Weighted clusters for the spin-1 Heisenberg model on an eight-coordinated tetragonal net, J = (1, 0.3)

Spins 1 sit on an infinite eight-coordinated tetragonal net. Its 3D cell has four sites (A1 to A4), and A2(0,−1,0) is A2 shifted by (0,−1,0) cells. Each cell's 16 bonds form two symmetry classes:
class 1, J₁ = 1: A1–A2, A1–A2(0,−1,0), A1–A4, A1–A4(−1,0,0), A2–A3, A2–A3(−1,0,0), A3–A4, A3–A4(0,1,0) (making sheets)
class 2, J₂ = 0.3: A1–A2(0,0,−1), A1–A2(0,−1,1), A1–A4(0,0,1), A1–A4(−1,0,−1), A2–A3(0,0,−1), A2–A3(−1,0,1), A3–A4(0,0,−1), A3–A4(0,1,1) (making separate nets)
H = Σ J Sᵢ·Sⱼ counts each bond once, with ħ = 1. Bound the ground-state energy per site, e.

Bounds are rounded outwards (lower ones down, upper ones up). Gaps and percentages come from the printed numbers.

Let c₁, c₂ be the means of ⟨S·S⟩ over each class. Then e = 2c₁ + 0.6 c₂. Adding angular momenta shows 4c₁ ≥ −5 on a four-arm star (A1, A2, A4, A2(0,−1,0), A4(−1,0,0)) and 4c₁ + 4c₂ ≥ −9 on an eight-arm star. Multiplying by 0.35 and 0.15 and summing gives e ≥ −3.1000.

Any state bounds e from above. These repeat a unit along the given cell vectors, perhaps with commuting or disjoint gates on top, so that interval arithmetic can evaluate them on the infinite lattice.
optimized unit | repeated by | e ≤
four unentangled spins | (1,0,0) (0,1,0) (0,0,1) | −2.6 + 10⁻⁶
four spins with 16 commuting gates exp(−iθSᶻSᶻ), one a bond, in local axes | (1,0,0) (0,1,0) (0,0,1) | −2.8202
two 10-site clusters | (1,1,−2) (1,0,1) (0,1,2) | −2.7422
two 10-site clusters joined by four 3-site and four 2-site gates | (1,0,0) (0,1,2) (0,1,−3) | −2.8048

For Anderson's cluster bound, spread one cell's total couplings, 8 for c₁ and 2.4 for c₂, over the matching terms in a cluster, to make an operator W. Averaged over its symmetry copies, ⟨W⟩ = 4e in the ground state, so e ≥ λ/4 for its lowest eigenvalue λ. The weights can be tuned, and other terms added with weights that cancel over equivalent places, since neither changes that average. These are five of 38 clusters tried with tuned weights, each the best trade-off of bound and simplicity in its size range, except IV, picked as a weaker contrast:
I, A1 with four of its eight neighbours: A1, A2(0,−1,0), A2, A4(−1,0,0), A2(0,−1,1)
II, A1 with five of its eight neighbours: A1, A2(0,−1,0), A2, A4(−1,0,0), A4, A2(0,−1,1)
III, A1 with five of its eight neighbours and one further site: A1, A2(0,−1,0), A2, A4(−1,0,0), A4, A2(0,−1,1), A1(0,0,1)
IV, a square with four of its 22 neighbours: A1, A2, A1(0,0,1), A4(0,0,1), A4, A2(0,0,1), A3, A3(0,0,1)
V, A1 with its eight neighbours: A1, A2, A4, A2(0,−1,0), A4(−1,0,0), A2(0,0,−1), A4(0,0,1), A2(0,−1,1), A4(−1,0,−1)

The table has certified lower bounds on e, with the number of free weights in brackets. The gap is from a row's best bound to the best trial state's energy, relative to that energy's magnitude, 2.8202.
cluster | sites | bonds by class | equal weights | tuned weights | added pair terms | added four-site terms | gap | seconds
I | 5 | 3+1 | −3.2513 | −3.2513 (2) | −3.2513 (4) | none free | 15% | <0.1
II | 6 | 4+1 | −3.1230 | −3.1230 (3) | −3.1230 (12) | −3.1230 (21) | 11% | <0.1
III | 7 | 5+3 | −3.2400 | −3.1219 (6) | −3.1217 (22) | −3.1217 (45) | 11% | 0.7
IV | 8 | 8+4 | −3.4128 | none free | none free | none free | 21% | 0.1
V | 9 | 4+4 | −3.0189 | none free | −3.0189 (2) | not run | 7.0% | 0.4
The 7 sites of III beat the 8 of IV by 0.2911.

Number the sites of V from 1 to 9. Equal weights put 2 for c₁ on 1–2, 1–3, 1–4, 1–5; 0.6 for c₂ on 1–6, 1–7, 1–8, 1–9. For total Sᶻ = 5, 6, 7, 8, 9, W's lowest levels are −12.0754, −12.0754, −12.0754, −1.7080, 10.4000, and no other sector goes below the least of them. Interval Cholesky factorization proves W ≥ −12.0755, so e ≥ −3.0189.

So −3.0189 ≤ e ≤ −2.8202, which is 0.2202 to 0.4189 below the unentangled state's −2.6. Quantum Monte Carlo on 1440 sites at temperature 1/20 gives an uncertified −2.8519 ± 0.0007, 84% of the way from the lower bound to the upper.
uncertified mean | optimum of cluster V | best trial state | difference × coefficient in e
c₁ | −1.2232 | −1.1191 | 0.2082
c₂ | −0.9541 | −0.9701 | −0.0096
The last column adds up to 0.1986, which differs from cluster V's gap of 0.1987 owing to rounding.

Retuning cluster III, without added terms, at other values of J₂ gives these bounds, beside its uncertified means:
J₂ | e ≥ | c₁ | c₂
−0.3 | −3.0726 | −1.25 | 0.97
−0.1 | −2.6889 | −1.25 | 0.95
0.1 | −2.6707 | −1.24 | −0.97
0.5 | −3.6387 | −1.15 | −1.34
0.7 | −4.1842 | −1.12 | −1.38
1.1 | −5.3068 | −1.10 | −1.41
Used as a trial state at another J₂, the original ground state has energy e + (2c₂)(J₂ − 0.3), which can't be below that row's bound. Since e ≤ −2.8202, J₂ = 1.1 gives c₂ ≥ (−5.3068 + 2.8202)/1.6 ≥ −1.555 and J₂ = 0.1 gives c₂ ≤ (−2.6707 + 2.8202)/(−0.4) ≤ −0.373.